Six-state clock model on the double hcp lattice, with J₁, J₁′ and J₁″

The infinite double hcp lattice has sites (0,0,0), (0,0,2) of type A and (0,1,−1), (1,0,1) of type B, repeated with periods (1,1,0), (−1,2,0) and (0,0,4), with metric R² = x² + xy + y² + 2z². Each site has an angle φ that is a multiple of 60°, and H = Σ 2J cos(φᵢ − φⱼ), counting each pair once, with couplings labelled by symmetry class.

class | R² | example | pairs per site
1 | 3 | (0,0,0) to (1,0,1), A–B | 3
1′ | 3 | (0,0,0) to (1,1,0), A–A | 3/2
1″ | 3 | (1,0,1) to (0,2,1), B–B | 3/2

Bound the ground-state energy per site, E₀, for (J₁, J₁′, J₁″) = (1, 1, −1), (3, 1, 3) and (−10, −8, 9).

With spatial averages C = ⟨2cos(φᵢ − φⱼ)⟩, the energy per site is E = 3J₁C₁ + (3/2)J₁′C₁′ + (3/2)J₁″C₁″. An inequality that holds in every state of a small cluster can be averaged over all the cluster's symmetry images. That makes it a linear constraint on these moments in any configuration, periodic or not. Below, a, b, c, … are the values on a cluster's sites, in order, and brackets give the classes of their pairs. Each step adds a constraint that the last optimum violates, and minimizes E again. The steps were picked from a wider search, with the final certificate known.

For (1, 1, −1), E = 3C₁ + (3/2)C₁′ − (3/2)C₁″. Term by term, E ≥ −12 at the moments (C₁, C₁′, C₁″) = (−2, −2, 2).
On the equilateral triangle a (0,0,0), b (1,1,0), c (1,0,1) [ac, bc in class 1; ab in 1′], with [ab] for 2cos(a − b), 2[ab] + 3[ac] + 3[bc] ≥ −8 in all 6³ states, so L₁ = 4 + 3C₁ + C₁′ ≥ 0. It was −4 at the last optimum; now linear programming gives E ≥ −8 at (−2/3, −2, 2).
On the equilateral triangle a (2,−1,0), b (0,0,0), c (1,1,0) [all pairs in class 1′], [ab] + [ac] + [bc] ≥ −3 in all 6³ states, so L₂ = 1 + C₁′ ≥ 0. It was −1; now E ≥ −15/2 at (−1, −1, 2).
On the regular tetrahedron a (2,−1,0), b (0,0,0), c (1,1,0), d (1,0,1) [ad, bd, cd in 1; ab, ac, bc in 1′], 2[ab] + 2[ac] + 3[ad] + 2[bc] + 3[bd] + 3[cd] ≥ −10 in all 6⁴ states, so L₃ = 10 + 9C₁ + 6C₁′ ≥ 0. It was −5; now E ≥ −20/3 at (−14/9, 2/3, 2).
On the sites of L₃, 2[ab] + 2[ac] + 5[ad] + 2[bc] + 5[bd] + 5[cd] ≥ −18 in all 6⁴ states, so L₄ = 6 + 5C₁ + 2C₁′ ≥ 0. It was −4/9; now E ≥ −13/2 at (−4/3, 1/3, 2).
The certificate is E + 13/2 = (1/8)L₃ + (3/8)L₄ + (3/2)(2 − C₁″), in which no term is negative. From above, a search of periodic cells suggests φ = 120° where 4x + 3z ≡ 0, 2 mod 12; φ = 60° for 4, 6; φ = 0° for 8, 10; otherwise φ = 240° (12-site cell). Per cell 2cos(φᵢ − φⱼ) sums to −48 over 36, 6 over 18 and 36 over 18 pairs, which matches the optimum, so E₀ = −13/2.
Relative to the ordering energy (a uniformly random configuration’s energy minus this one’s), 13/2, the gap went 85%, 23%, 15%, 2.6%, 0, and dropping one constraint reopens it to 6.2% (L₃) or 2.6% (L₄). For general couplings the multipliers are (5J₁′ − 4J₁)/8 on L₃, (12J₁ − 9J₁′)/8 on L₄ and −3J₁″/2 on (2 − C₁″). Varying J₁″ alone, the proof holds for J₁″ ≤ 0.

For (3, 1, 3), E = 9C₁ + (3/2)C₁′ + (9/2)C₁″. With L₁ to L₄, E ≥ −24 at (−2, 2, −2).
On (0,0,0), (0,−1,1), (1,0,1) [ab, ac in 1; bc in 1″], 3[ab] + 3[ac] + 2[bc] ≥ −8 in all 6³ states, so L₅ = 4 + 3C₁ + C₁″ ≥ 0. It was −4; now E ≥ −16 at (−2/3, −2/3, −2).
On (1,0,1), (2,1,1), (0,2,1) [all pairs in class 1″], [ab] + [ac] + [bc] ≥ −3 in all 6³ states, so L₆ = 1 + C₁″ ≥ 0. It was −1; now E ≥ −55/4 at (−1, −1/6, −1).
On the regular tetrahedron a (0,0,0), b (0,−1,1), c (1,0,1), d (−1,1,1) [ab, ac, ad in 1; bc, bd, cd in 1″], 3[ab] + 3[ac] + 3[ad] + 2[bc] + 2[bd] + 2[cd] ≥ −10 in all 6⁴ states, so L₇ = 10 + 9C₁ + 6C₁″ ≥ 0. It was −5; now E ≥ −10 at (−4/3, 1/3, 1/3).
The certificate is E + 10 = (1/4)L₃ + (3/4)L₇. Take φ = 300° where x + y ≡ 0 mod 2; otherwise φ = 120° (8-site cell). Per cell 2cos(φᵢ − φⱼ) sums to −16 over 24, −8 over 12 and −8 over 12 pairs, and the moments are (−2/3, −2/3, −2/3), so E₀ = −10.
Relative to the ordering energy, 10, the gap went 140%, 60%, 38%, 0, and dropping one constraint reopens it to 8.0% (L₃) or 38% (L₇). The simpler choice of φ = 120° on type A and φ = 300° on type B has moments (−2, 2, 2), so the certificate's nonzero terms are L₃ = 4 and L₇ = 4, and it lies (1/4)·4 + (3/4)·4 = 4 above the lower bound.

For (−10, −8, 9), E = −30C₁ − 12C₁′ + (27/2)C₁″. With L₁ to L₇, E ≥ −195/2 at (2, 2, −1).
On the sites of L₅, −3[ab] − 3[ac] + 2[bc] ≥ −8 in all 6³ states, so L₈ = 4 − 3C₁ + C₁″ ≥ 0. It was −3; now E ≥ −135/2 at (1, 2, −1).
On the sites of L₇, −5[ab] − 5[ac] − 5[ad] + 2[bc] + 2[bd] + 2[cd] ≥ −18 in all 6⁴ states, so L₉ = 6 − 5C₁ + 2C₁″ ≥ 0. It was −1; now E ≥ −123/2 at (4/5, 2, −1).
On the sites of L₇, −3[ab] − 3[ac] − 3[ad] + 2[bc] + 2[bd] + 2[cd] ≥ −10 in all 6⁴ states, so L₁₀ = 10 − 9C₁ + 6C₁″ ≥ 0. It was −16/5; now E ≥ −119/2 at (4/3, 2, 1/3).
The certificate is E + 119/2 = (39/8)L₉ + (5/8)L₁₀ + 12(2 − C₁′). Take φ = 180° where 4x + 3z ≡ 1, 3 mod 12; φ = 60° for 5, 11; otherwise φ = 120° (12-site cell). Per cell 2cos(φᵢ − φⱼ) sums to 48 over 36, 36 over 18 and 6 over 18 pairs, which matches the optimum, so E₀ = −119/2.
Relative to the ordering energy, 119/2, the gap went 64%, 13%, 3.4%, 0, and dropping one constraint reopens it to 3.6% (L₉) or 3.4% (L₁₀). For general couplings the multipliers are (−12J₁ − 9J₁″)/8 on L₉, (4J₁ + 5J₁″)/8 on L₁₀ and −3J₁′/2 on (2 − C₁′). Varying J₁″ alone, the proof holds for 8 ≤ J₁″ ≤ 40/3. Below 8 the structure is beaten by φ = 0° everywhere, with moments (2, 2, 2).

The searches whose results were kept took 0.1 s.